From D towards DQG, one inequality at a time: SeO⁻ at 2.5 Å, (9e, 6o)

The bond is stretched from 1.75 to 2.5 Å. H is the Coulomb Hamiltonian of 9 electrons in the 6 natural orbitals of a ²B₁ CASSCF/cc-pVDZ solution, with 17 inner orbitals (10 a₁, 1 a₂, 3 b₁, 3 b₂) kept full. This finite model is defined by its integrals in double precision, and its lower bounds say nothing about the continuum.

Orbitals (C2v labels; main atomic weights):
1 (b₂): π; O 2p 55%, Se 4p 45%
2 (b₂): π*; Se 4p 55%, O 2p 45%
3 (b₁): Se 4pπ
4 (a₁): σ; O 2p 63%, Se 4p 37%
5 (b₁): O 2pπ
6 (a₁): σ*; Se 4p 62%, O 2p 35%

The determinant Φ with occupations |222210⟩ and unpaired spins up lies at −2474.5468 hartree. E is H's lowest doublet eigenvalue, in millihartree (mEh) from there, and −E will be called the correlation energy. Starting from the D lower bound, how much does each short violated inequality of type Q or G buy?

Energy bounds are rounded outwards (lower ones down, upper ones up). The gaps and percentages that follow come from the printed numbers.

⟨H⟩ is linear in the one- and two-electron density matrices (the moments), so its minimum under conditions that every state obeys is a lower bound, here certified in interval arithmetic. The minimizing moments are called the optimum. With annihilators a, occupations n = a†a and their total N, ⟨B†B⟩ ≥ 0 for any linear combination B of monomials aa (D), a†a† (Q) or a†a (G). With S_z = S = 1/2, the sum rules are ⟨X(N↑ − 5)⟩ = ⟨X(N↓ − 4)⟩ = ⟨XS₊⟩ = 0 for X = 1 or a†a.

Full CI (18 ²B₁ functions) gives a state Ψ with the leading weights |222210⟩ 0.838, |222012⟩ 0.105, |222111⟩ 0.045, |221121⟩ 0.0091, |221022⟩ 0.0012, |202212⟩ 0.0010 and occupations 1.999, 1.998, 1.988, 1.735, 1.011, 0.270. Another doublet lies only about 3.9 mEh higher, so an optimum may resemble a mixture of states more than Ψ. Ψ proves E ≤ −80.86 and is numerically exact, so a lower bound's gap to that is its own slack. D gives E ≥ −5612.7, a gap of 6841% of the correlation energy, and DQG gives E ≥ −86.53 (7.0%, in 0.08 s). Each step below finds a few monomials that expose a violation in the last optimum, imposes the condition on all their combinations (a small block of its matrix), and minimizes again. Progress is given as a share of the way from D to DQG. Moments are uncertified, and those of the D optimum include the occupations 2.101, 2.399, 0.000, 2.761, 0.000, 1.739.

Step 1. The optimum violates G on orbitals 2 [π*] and 4 [σ]. For B = a†₄↑a₂↓, B†B = n₂↓(1−n₄↑) = n₂↓ − n₂↓n₄↑ has the mean 0.120 in Ψ, but −2.276 in that optimum. Then E ≥ −5600.6, up by 12.1, and 0.2% of the way.

Step 2. The optimum violates G on orbitals 3 [Se 4pπ] and 4 [σ]. For B = a†₃↓a₄↑, B†B = (1−n₃↓)n₄↑ = n₄↑ − n₃↓n₄↑ has the mean 0.005 in Ψ, but −4.396 in that optimum. Then E ≥ −5583.9, up by 16.7, and 0.5% of the way.

Step 3. The optimum violates G on orbitals 2 [π*] and 4 [σ]. For B = a†₂↑a₄↓, B†B = (1−n₂↑)n₄↓ = n₄↓ − n₂↑n₄↓ has the mean 0.001 in Ψ, but −2.196 in that optimum. Then E ≥ −5574.3, up by 9.6, and 0.7% of the way.

Step 4. The optimum violates G on orbitals 3 [Se 4pπ] and 4 [σ]. For B = a†₃↑a₄↓, B†B = (1−n₃↑)n₄↓ = n₄↓ − n₃↑n₄↓ has the mean 0.001 in Ψ, but −2.384 in that optimum. Then E ≥ −5555.0, up by 19.3, and 1.0% of the way.

Step 5. The optimum violates G on orbitals 2 [π*] and 5 [O 2pπ]. For B = a†₅↓a₂↑, B†B = n₂↑(1−n₅↓) = n₂↑ − n₂↑n₅↓ has the mean 0.958 in Ψ, but −3.643 in that optimum. Then E ≥ −5543.3, up by 11.7, and 1.3% of the way.

Step 6. The optimum violates G on orbitals 1 [π], 2 [π*], 4 [σ] and 6 [σ*]. Take B₁ = a†₁↑a₆↓ and B₂ = a†₂↑a₄↓.
rounded mean of | Ψ | after step 5
B₁†B₁ = (1−n₁↑)n₆↓ = n₆↓ − n₁↑n₆↓ | 0.000 | 0.236
B₂†B₂ = (1−n₂↑)n₄↓ = n₄↓ − n₂↑n₄↓ | 0.001 | 0.000
B₁†B₂ = a†₆↓a₁↑a†₂↑a₄↓ = −a†₂↑a†₆↓a₄↓a₁↑ | 0.000 | −2.491
In the last column B₂ has a mean square of about zero, which by Cauchy–Schwarz leaves no room for such a cross term. For B = B₁ + B₂, ⟨B†B⟩ = 0.236 + 0.000 − 2×2.491 = −4.746, against 0.001 in Ψ. Then E ≥ −5526.8, up by 16.5, and 1.6% of the way.

Step 7. The optimum violates G on orbitals 3 [Se 4pπ] and 5 [O 2pπ]. For B = a†₃↑a₅↓, B†B = (1−n₃↑)n₅↓ = n₅↓ − n₃↑n₅↓ has the rounded mean 0.000 in Ψ, but −5.963 in that optimum. Then E ≥ −5506.5, up by 20.3, and 1.9% of the way.

Step 8. The optimum violates G on orbitals 1 [π], 2 [π*], 4 [σ] and 6 [σ*]. Take B₁ = a†₁↑a₆↑ and B₂ = a†₂↑a₄↑.
rounded mean of | Ψ | after step 7
B₁†B₁ = (1−n₁↑)n₆↑ = n₆↑ − n₁↑n₆↑ | 0.000 | −0.121
B₂†B₂ = (1−n₂↑)n₄↑ = n₄↑ − n₂↑n₄↑ | 0.001 | −0.644
B₁†B₂ = a†₆↑a₁↑a†₂↑a₄↑ = −a†₂↑a†₆↑a₄↑a₁↑ | 0.000 | −2.026
The last column's −0.644 for B₂ is already impossible, and the cross term makes it worse. For B = B₁ + B₂, ⟨B†B⟩ = −0.121 − 0.644 − 2×2.026 = −4.817, against 0.001 in Ψ. Then E ≥ −5493.7, up by 12.8, and 2.2% of the way.

Step 9. The optimum violates G on orbitals 3 [Se 4pπ] and 4 [σ]. For B = a†₃↑a₄↑, B†B = (1−n₃↑)n₄↑ = n₄↑ − n₃↑n₄↑ has the mean 0.001 in Ψ, but −2.093 in that optimum. Then E ≥ −5476.4, up by 17.3, and 2.5% of the way.

Step 10. The optimum violates G on orbitals 2 [π*] and 5 [O 2pπ]. For B = a†₅↑a₂↑, B†B = n₂↑(1−n₅↑) = n₂↑ − n₂↑n₅↑ has the mean 0.030 in Ψ, but −3.803 in that optimum. Then E ≥ −5453.8, up by 22.6, and 2.9% of the way.

Some later steps, taken in the same way:
step | type | the block's lowest eigenvalue | E ≥ | of the way | gap over −E
15 | G | −1.9 | −5376.7 | 4.3% | 6549%
20 | G | −1.3 | −5318.7 | 5.3% | 6478%
30 | G | −1.2 | −4832.0 | 14% | 5876%
40 | G | −0.91 | −4317.7 | 23% | 5240%

At step 10, withdrawing the block of step 1, 2, 3, 4, 5, 6, 7, 8, 9 or 10 would cost under 0.1, under 0.1, under 0.1, 85.5, 30.9, 33.9, 51.2, 52.7, 36.8 or 22.6 mEh. After step 40, the whole matrices still have an eigenvalue of −0.93 in Q and −4.7 in G.